Bounding an observable with 2-RDM conditions: 6 electrons in 5 orbitals of selenoformaldehyde with its C–Se bond stretched to 2.50 Å

Selenoformaldehyde (CH₂Se, SMILES C=[Se]), with its C–Se bond stretched from 1.74 to 2.50 Å. It lies in the yz plane. We keep 6 electrons in 5 localized RHF/def2-SVP orbitals, and freeze the other 36. Filled in the mean field: 1 = σ(C–Se), 2 = px(Se), 3 = py(Se). Empty: 4 = σ*(C–Se), 5 = px(C).

H = Σ h_pq E_pq + ½ Σ (pq|rs)(E_pq E_rs − δ_qr E_ps), where E_pq = a_p†a_q + b_p†b_q, and a and b annihilate up and down electrons. Our bounds are for this finite model, defined by these rounded integrals, with h_pq = h_qp, (pq|rs) = (qp|rs) = (rs|pq) and all others zero. All energies are in millihartree.
h11 = −2155, h22 = −1937, h33 = −1944, h44 = −1929, h55 = −1708, h14 = 79, h25 = 41
(11|11) = 562, (11|22) = 275, (11|33) = 260, (11|44) = 367, (11|55) = 476, (22|22) = 391, (22|33) = 359, (22|44) = 348, (22|55) = 232, (33|33) = 421, (33|44) = 353, (33|55) = 207, (44|44) = 401, (44|55) = 300, (55|55) = 568
(12|12) = 11, (13|13) = 6, (14|14) = 90, (15|15) = 50, (23|23) = 22, (24|24) = 20, (25|25) = 34, (34|34) = 21, (35|35) = 2, (45|45) = 13
(11|14) = 110, (11|25) = 52, (22|14) = −47, (22|25) = −47, (33|14) = −57, (33|25) = −44, (44|14) = −18, (44|25) = −17, (55|14) = 121, (55|25) = 80
(12|15) = 16, (12|24) = −9, (12|45) = 9, (13|34) = −10, (14|25) = 43, (15|24) = 3, (15|45) = 23, (23|35) = −6, (24|45) = −3

We want two-sided bounds on A = S2·S4, the spin correlation of px(Se) and σ*(C–Se), in the lowest singlet. Which conditions matter for it? The variational 2-RDM (two-electron reduced density matrix) lower bound, or bootstrap, is a semidefinite program. Its unknowns are the one- and two-body moments (expectation values), and it minimizes ⟨H⟩ under conditions that the true state meets. The moments that it finds, the minimizer, need not be those of any state. They can be taken real, and averaged over spin rotations and the changes of orbitals' signs that leave H unchanged. We start with the sum rules ⟨N⟩ = 6, ⟨E_pq N⟩ = 6⟨E_pq⟩ and ⟨S²⟩ = 0, and with ⟨O†O⟩ ≥ 0 for every O that removes two electrons (the P condition), adds two (Q) or moves one (G). To bound A, we minimize ⟨A⟩ or ⟨−A⟩ instead, with the ceiling ⟨H⟩ ≤ −7268.49, which is just above the energy of CI with a fixed number of electrons in each group of orbitals (2 in {1,4}, 2 in {2,5}, 2 in {3}). We build several such CI states with the help of the exact eigenvector, and pick one with a small error. At each step we try further conditions, going on to larger ones, up to a limit, if none gains much. We shortlist them by their results, and from that list keep the cheapest that narrows the range at least half as much as the best. Tables also give the gain in the energy bound.

For orbital 1, say, α1 = a1†a1, β1 = b1†b1, α1′ = 1 − α1, n1 = E11, m1 = 2 − n1, S1 is its spin, and z1, s1 and d1 project on zero, single and double occupation. A configuration lists the number of electrons in each orbital. We compare with a trial state, here the lowest singlet eigenvector, at −7270.133. Its main configurations, with their weights rounded down, are 22200 48.7%, 21201 25.7%, 11211 18.5%, 12210 2.9%, 20202 1.9%, 02220 0.61%. Numbers are computed in floating point unless they are called proved. Proved bounds are rounded outwards. Unproved energies and gains can be off by 1 in their last digit, as we round them so that they add up. Working uses the printed numbers, an expectation value given without working uses the unrounded moments, and a 0 may be a small number rounded.

The trial state has ⟨A⟩ = 0.0439. Adding λA to H, made Hermitian, would change its energy by λ⟨A⟩ − ½χλ² to second order, with χ = 0.0768 per hartree. So actual states with a small extra energy g can shift ⟨A⟩ by about √(2χg). P, Q and G bound the energy by −7276.574, which is g = 8.084 below the ceiling, and that suggests a range of ±0.0352. Diagonalizing H + λA for all λ shows that actual singlet states within that g shift it by −0.0543 and +0.0353 at most.

Step 1. The range is −0.0401 to 0.0889, a width of 0.1290. We always look at the end that is further from the trial state's value. Here that is the lower end, the minimizer of ⟨A⟩. We show a few of the moments, rounded, in units of 10⁻⁴. We mostly pick ones that differ a lot from the trial state's, or that A or a test below depends on.
moment | meaning | trial state | minimizer
m3 | holes in py(Se) | 26 | 604
n5 | electrons in px(C) | 5012 | 4705
z1 | σ(C–Se) empty | 129 | 290
S2·S4 | spin correlation of px(Se) and σ*(C–Se) | 439 | −401
S3·S5 | spin correlation of py(Se) and px(C) | 0 | −426
E41 | an electron from σ(C–Se) to σ*(C–Se) | −4102 | −3796
E41² | a pair from σ(C–Se) to σ*(C–Se) | −1815 | −2255
Against the trial state, the minimizer changes the terms of H that move no electrons by −2.88. Among the others, it saves most on moving a pair from σ(C–Se) to σ*(C–Se) (−3.96), then a pair from σ(C–Se) to px(C) (−3.77).
With K = n4 + n5 electrons excited, ⟨K(K − 1)⟩/⟨K⟩ would be 1 for double excitations alone. It is 0.67 in the trial state and 0.78 in the minimizer, whose excitations come in larger bunches.

In the first two steps we search separately for broken equations ⟨[H, E_pq]⟩ = 0, and may reserve a numbered test for one of them, even if other kinds of test promise more. To find the other numbered tests, we scan thousands of simple inequalities at the minimizer, and pick a few that it breaks, favouring short ones with a large estimated gain.

(1) An eigenstate's energy doesn't change to first order when σ*(C–Se) is rotated into σ(C–Se), so ⟨[H, E14]⟩ = 0. We write out the commutator's largest terms, with the moments as plain numbers, and add the others last.
⟨[H, E14]⟩ = ⟨−519 E41 − 219 n5 − 160 E52 + 176 E41n5 − 85 m2 + 69 E41E52 − 256 S1·S4 + …⟩ = −519(−0.3796) − 219(0.4705) − 160(0.4202) + 176(−0.2615) − 85(0.4895) + 69(−0.4805) − 256(−0.1241) + 55.35 ≈ −6.93, which is impossible.

(2) W = 3 S1·S4 − 5 S1·S5 vanishes unless σ(C–Se) has an unpaired electron. If only orbital 4 has one too, W ≥ −9/4, and if only 5 has, W ≥ −5/4. If both have, W is −½ in the quartet and −3 or 4 in the doublets. So W ≥ −3 s1.
⟨3 s1 + 3 S1·S4 − 5 S1·S5⟩ = 3(1742) + 3(−1241) − 5(457) = −782, which is impossible. The trial state gives 327.

(3) An odd number of electrons in py(Se) and px(C) leaves a net spin. With Y = 2 m2 + m3 − n5 − 1 and T = S3 + S5, Y + 2Tz is odd, so its square is at least 1, and averaging over rotations gives 3Y² + 4T² ≥ 3.
⟨Y²⟩ = ⟨1 − m3 + 3 n5 + 8 z2 + 2 z3 + 2 d5 + 4 m2m3 − 4 m2n5 − 2 m3n5⟩ = 10000 − 604 + 3(4705) + 8(246) + 2(32) + 2(374) + 4(53) − 4(4990) − 2(589) = 5365
⟨T²⟩ = ⟨¾ s3 + ¾ s5 + 2 S3·S5⟩ = ¾(539) + ¾(3957) + 2(−426) = 2520
⟨3Y² + 4T² − 3⟩ = 3(5365) + 4(2520) − 30000 = −3825, which is impossible. The trial state gives 747.

Erdahl's T1 condition is ⟨O†O + OO†⟩ ≥ 0 for any sum O of products of three annihilators. The three-body terms cancel. Braces limit O to some orbitals. Three sets in braces give the orbitals for each of O's three factors. We can ask that a few orbitals have a positive reduced density matrix, with only the electron numbers and spins that the other orbitals can complete. Its higher moments are new unknowns, shared with any other condition on those orbitals. The Brillouin conditions are ⟨[H, E_pq]⟩ = 0, which holds in any eigenstate.
A condition's cost is its number of Lagrange multipliers: one for an equation or inequality, and r(r + 1)/2 for each spin block with r rows, which makes 1000 for P, Q and G.
To search for good orbitals for a type of condition, we estimate the gains of many choices for the end that we look at, solve with up to three of the most promising, and list the best for that end. Other candidates may just take the orbitals of a numbered test. In all we solve with 13 conditions, and list 8.
condition | cost | energy gain | least ⟨A⟩ | greatest ⟨A⟩ | width
(1) alone | 1 | 0.000 | −0.0398 | 0.0876 | 0.1274
(2) alone | 1 | 0.225 | −0.0348 | 0.0882 | 0.1230
T1 on {1,4} | 3 | 0.000 | −0.0358 | 0.0888 | 0.1246
Brillouin conditions | 10 | 0.000 | −0.0395 | 0.0863 | 0.1258
density matrix of {3,5} | 15 | 0.141 | −0.0400 | 0.0889 | 0.1289
(3) for every choice of orbitals | 30 | 0.373 | −0.0328 | 0.0888 | 0.1216
T1 on {1,4}{1,4}{2,4,5} | 58 | 1.545 | −0.0180 | 0.0780 | 0.0960
(2) for every choice of orbitals | 60 | 0.290 | −0.0341 | 0.0849 | 0.1190
The Brillouin conditions close 0% of the energy gap, and 2% of the range. We keep T1 on {1,4}{1,4}{2,4,5}.

Step 2. We look at the lower end, the minimizer of ⟨A⟩.
moment | meaning | trial state | minimizer
m1 | holes in σ(C–Se) | 2456 | 2179
S2·S4 | spin correlation of px(Se) and σ*(C–Se) | 439 | −180
S3·S5 | spin correlation of py(Se) and px(C) | 0 | −359
E43² | a pair from py(Se) to σ*(C–Se) | −554 | −1745
E51E42 | electrons from σ(C–Se) to px(C) and from px(Se) to σ*(C–Se) | 285 | 1076
⟨K(K − 1)⟩/⟨K⟩ is 0.80, against 0.67 in the trial state.

(4) This tests the amplitude for moving a pair from py(Se) to σ*(C–Se) with the T1 operators u = a1a4b4 and v = a1a3b3, writing (u,v) for ⟨u†v + vu†⟩.
(u,u) = ⟨α1α4β4 + α1′α4′β4′⟩ = ⟨½ m1 + d4 − ½ m1n4⟩ = ½(2179) + 283 − ½(2724) = 10.5
(v,v) = ⟨α1α3β3 + α1′α3′β3′⟩ = ⟨1 − ½ m1 − m3 + z3 + ½ m1m3⟩ = 10000 − ½(2179) − 617 + 113 + ½(286) = 8549.5
(u,v) = ⟨a4†b4†b3a3⟩ = ⟨½ E43²⟩ = ½(−1745) = −872.5
For O = 14u + v, (O,O) = 196(10.5) + 8549.5 + 28(−872.5) = −13822.5, which is impossible. The trial state gives 9612.

T2 is like T1, but for products of a creator followed by two annihilators.
(5) This tests the amplitude for moving two electrons from σ(C–Se) and σ*(C–Se) to px(Se) and px(C) with the T2 operators u = b2†a1a4 and v = b1†a1a5.
(u,u) = ⟨α1β2′α4 + α1′β2α4′⟩ = ⟨½ m1 − ¼ m1m2 − ¼ m1n4 + ¼ m2n4 + ⅓ S1·S2 + ⅓ S1·S4 + ⅓ S2·S4⟩ = ½(2179) − ¼(1907) − ¼(2724) + ¼(2264) + ⅓(−387) + ⅓(−1200) + ⅓(−180) ≈ −91, which is already impossible
(v,v) = ⟨α1β1′α5 + α1′β1α5′⟩ = ⟨½ m1 − z1 + ⅔ S1·S5⟩ = ½(2179) − 218 + ⅔(352) ≈ 1106
(u,v) = ⟨−a5†b2†b1a4⟩ = ⟨−⅓ E21E54 − ⅙ E51E24⟩ = −⅓(−586) − ⅙(−331) = 250.5
For O = 7u − v, (O,O) = 49(−91) + 1106 − 14(250.5) = −6860, which is impossible. The trial state gives 195.

Doublet or quartet limits O to that spin.
We solve with 11 conditions, and list 8.
condition | cost | energy gain | least ⟨A⟩ | greatest ⟨A⟩ | width
(5) alone | 1 | 0.605 | −0.0104 | 0.0778 | 0.0882
(5) with any coefficients | 3 | 0.605 | −0.0099 | 0.0778 | 0.0877
Brillouin conditions | 10 | 0.000 | −0.0175 | 0.0749 | 0.0924
T1 on {1}{3,4}{3,4} | 11 | 0.053 | −0.0134 | 0.0780 | 0.0914
quartet T2 on {2}†{1,4,5}{2,4,5} | 21 | 0.911 | −0.0114 | 0.0765 | 0.0879
quartet T2 on {1,2,4} | 45 | 0.699 | −0.0099 | 0.0777 | 0.0876
(4) for every choice of orbitals | 60 | 0.259 | −0.0134 | 0.0775 | 0.0909
T1 on {1,4}{4,5}{2,4,5} | 101 | 1.129 | −0.0064 | 0.0731 | 0.0795
We keep (5) with any coefficients.

Step 3. We look at the lower end, the minimizer of ⟨A⟩.
moment | meaning | trial state | minimizer
m1 | holes in σ(C–Se) | 2456 | 2131
n5 | electrons in px(C) | 5012 | 4360
S1·S2 | spin correlation of σ(C–Se) and px(Se) | −731 | −346
S2·S4 | spin correlation of px(Se) and σ*(C–Se) | 439 | −99
E51E42 | electrons from σ(C–Se) to px(C) and from px(Se) to σ*(C–Se) | 285 | 1188

(6) This tests the amplitude for moving an electron from px(Se) to px(C) with the T1 operators u = a1a5b5, v = a2a4b5 and w = a4a5b5.
(u,u) = ⟨α1α5β5 + α1′α5′β5′⟩ = ⟨½ m1 + d5 − ½ m1n5⟩ = 300
(v,v) = ⟨α2α4β5 + α2′α4′β5′⟩ = ⟨½ m2 − ¼ m2n4 − ¼ m2n5 + ¼ n4n5 + ⅓ S2·S4 − ⅓ S2·S5 − ⅓ S4·S5⟩ = 2105
(w,w) = ⟨α4α5β5 + α4′α5′β5′⟩ = ⟨1 − ½ n4 − n5 + d5 + ½ n4n5⟩ = 5636
(u,v) = ⟨a1†a5†a4a2⟩ = ⟨⅙ E12E54 − ⅙ E52E14⟩ = −192
(u,w) = ⟨−a4†a1 + a4†a1α5 + a4†a1β5⟩ = ⟨−½ E41 + ½ E41n5⟩ = 668
(v,w) = ⟨a5†a2 − a5†a2α4 − a5†a2β5⟩ = ⟨½ E52 − ½ E52n5 − ⅙ E52n4 + ⅙ E42E54⟩ = 2776
For O = 5u + 3v − 2w, (O,O) = 25(300) + 9(2105) + 4(5636) + 30(−192) − 20(668) − 12(2776) = −3443, which is impossible. The trial state gives 1800.

(7) An odd number of electrons in px(Se), σ*(C–Se) and px(C) leaves a net spin. With Y = m2 + n4 − n5 − 1 and T = S2 + S4 + S5, Y + 2Tz is odd, so 3Y² + 4T² ≥ 3.
⟨Y²⟩ = ⟨1 − m2 − n4 + 3 n5 + 2 z2 + 2 d4 + 2 d5 + 2 m2n4 − 2 m2n5 − 2 n4n5⟩ = 7729
⟨T²⟩ = ⟨¾ s2 + ¾ s4 + ¾ s5 + 2 S2·S4 + 2 S2·S5 + 2 S4·S5⟩ = 1340
⟨3Y² + 4T² − 3⟩ = 3(7729) + 4(1340) − 30000 = −1453, which is impossible. The trial state gives 745.

T2′ extends T2 by letting each of its two squares add its own single annihilators, on any of the same orbitals, to O.
We solve with 27 conditions, and list 10. From a long list like this one we also drop some at random, but never the best of all for that end.
condition | cost | energy gain | least ⟨A⟩ | greatest ⟨A⟩ | width
(7) alone | 1 | 0.000 | −0.0097 | 0.0778 | 0.0875
(6) alone | 1 | 0.372 | −0.0070 | 0.0775 | 0.0845
Brillouin conditions | 10 | 0.000 | −0.0096 | 0.0749 | 0.0845
T1 on {1,2,5} | 37 | 0.290 | −0.0068 | 0.0765 | 0.0833
T1 on {5}{4,5}{1,2,4} | 39 | 0.676 | −0.0065 | 0.0732 | 0.0797
density matrix of {1,4,5} | 91 | 1.007 | −0.0025 | 0.0734 | 0.0759
T1 on {4,5}{1,2,5}{1,2,5} | 130 | 1.129 | −0.0022 | 0.0710 | 0.0732
T1 on {1,2,4,5} | 220 | 1.521 | 0.0034 | 0.0695 | 0.0661
quartet T2 on {1,2,4,5} | 300 | 2.021 | 0.0063 | 0.0675 | 0.0612
T2′ on {1,2,4}†{1}{2,4,5} | 396 | 0.552 | −0.0069 | 0.0751 | 0.0820
We keep T1 on {4,5}{1,2,5}{1,2,5}.

Step 4. We look at the lower end, the minimizer of ⟨A⟩.
moment | meaning | trial state | minimizer
m1 | holes in σ(C–Se) | 2456 | 2151
z1 | σ(C–Se) empty | 129 | 178
S1·S2 | spin correlation of σ(C–Se) and px(Se) | −731 | −370
S2·S4 | spin correlation of px(Se) and σ*(C–Se) | 439 | −22
E51E42 | electrons from σ(C–Se) to px(C) and from px(Se) to σ*(C–Se) | 285 | 1111

(8) X = n4 − m1, the electrons in σ(C–Se) and σ*(C–Se) less 2, takes integer values, so X² ≥ X.
⟨X⟩ = ⟨n4 − m1⟩ = 2717 − 2151 = 566
⟨X²⟩ = ⟨m1 + n4 + 2 z1 + 2 d4 − 2 m1n4⟩ = 2151 + 2717 + 2(178) + 2(218) − 2(2577) = 506
⟨½X(X − 1)⟩ = ½(506) − ½(566) = −30, which is impossible. The trial state gives 75.

(9) W = S1·S4 − S1·S5 vanishes unless σ(C–Se) has an unpaired electron. If only orbital 4 has one too, W ≥ −¾, and if only 5 has, W ≥ −¼. If both have, W is 0 in the quartet and ±½√3 in the doublets. So, rounding down, W ≥ −⅞ s1.
⟨⅞ s1 + S1·S4 − S1·S5⟩ = ⅞(1796) + (−1266) − 345 = −39.5, which is impossible. The trial state gives 127.

We solve with 26 conditions, and list 10.
condition | cost | energy gain | least ⟨A⟩ | greatest ⟨A⟩ | width
(9) alone | 1 | 0.000 | −0.0014 | 0.0710 | 0.0724
(8) alone | 1 | 0.000 | −0.0020 | 0.0705 | 0.0725
Brillouin conditions | 10 | 0.000 | −0.0019 | 0.0677 | 0.0696
density matrix of {1,4} | 15 | 0.000 | −0.0020 | 0.0705 | 0.0725
density matrix of {1,4,5} | 91 | 0.569 | 0.0053 | 0.0685 | 0.0632
quartet T2 on {1,2,4,5} | 300 | 0.949 | 0.0075 | 0.0675 | 0.0600
T2′ on {1,4,5} | 606 | 0.176 | 0.0002 | 0.0700 | 0.0698
all of T1 | 875 | 0.836 | 0.0074 | 0.0683 | 0.0609
T2′ on {1,2,4,5}†{2,4,5}{1,2,4,5} | 2646 | 2.029 | 0.0174 | 0.0641 | 0.0467
T2′ on {1,2,4,5} | 2928 | 2.138 | 0.0190 | 0.0637 | 0.0447
We keep T2′ on {1,2,4,5}†{2,4,5}{1,2,4,5}.

Step 5. We look at the lower end, the minimizer of ⟨A⟩.
moment | meaning | trial state | minimizer
S1·S2 | spin correlation of σ(C–Se) and px(Se) | −731 | −433
S2·S4 | spin correlation of px(Se) and σ*(C–Se) | 439 | 174
S4·S5 | spin correlation of σ*(C–Se) and px(C) | −731 | −463
E41² | a pair from σ(C–Se) to σ*(C–Se) | −1815 | −1915
E51E42 | electrons from σ(C–Se) to px(C) and from px(Se) to σ*(C–Se) | 285 | 1064

We solve with 13 conditions, and list 6.
condition | cost | energy gain | least ⟨A⟩ | greatest ⟨A⟩ | width
Brillouin conditions | 10 | 0.000 | 0.0178 | 0.0607 | 0.0429
T1 on {1,2,3} | 37 | 0.000 | 0.0174 | 0.0641 | 0.0467
T2 on {1,2} | 39 | 0.000 | 0.0174 | 0.0641 | 0.0467
density matrix of {1,2,4} | 91 | 0.001 | 0.0175 | 0.0641 | 0.0466
density matrix of {1,2,4,5} | 475 | 0.976 | 0.0262 | 0.0604 | 0.0342
all of T1 | 875 | 0.019 | 0.0175 | 0.0641 | 0.0466
We keep the density matrix of {1,2,4,5}.

For comparison, we add whole conditions to P, Q and G in place of ours.
condition | cost | energy gap | width | width with the Brillouin conditions too
all of T1 | 875 | 2.326 | 0.0611 | 0.0573
all of T2′ | 10455 | 0.882 | 0.0435 | 0.0399

For the conditions that we kept, the Lagrange multipliers write A and −A as constants plus terms with nonnegative expectation values (sum-of-squares certificates, too long to print). Rounding them and the trial state, checking in exact arithmetic and rounding the result outwards proves 0.0262 ≤ ⟨A⟩ ≤ 0.0604.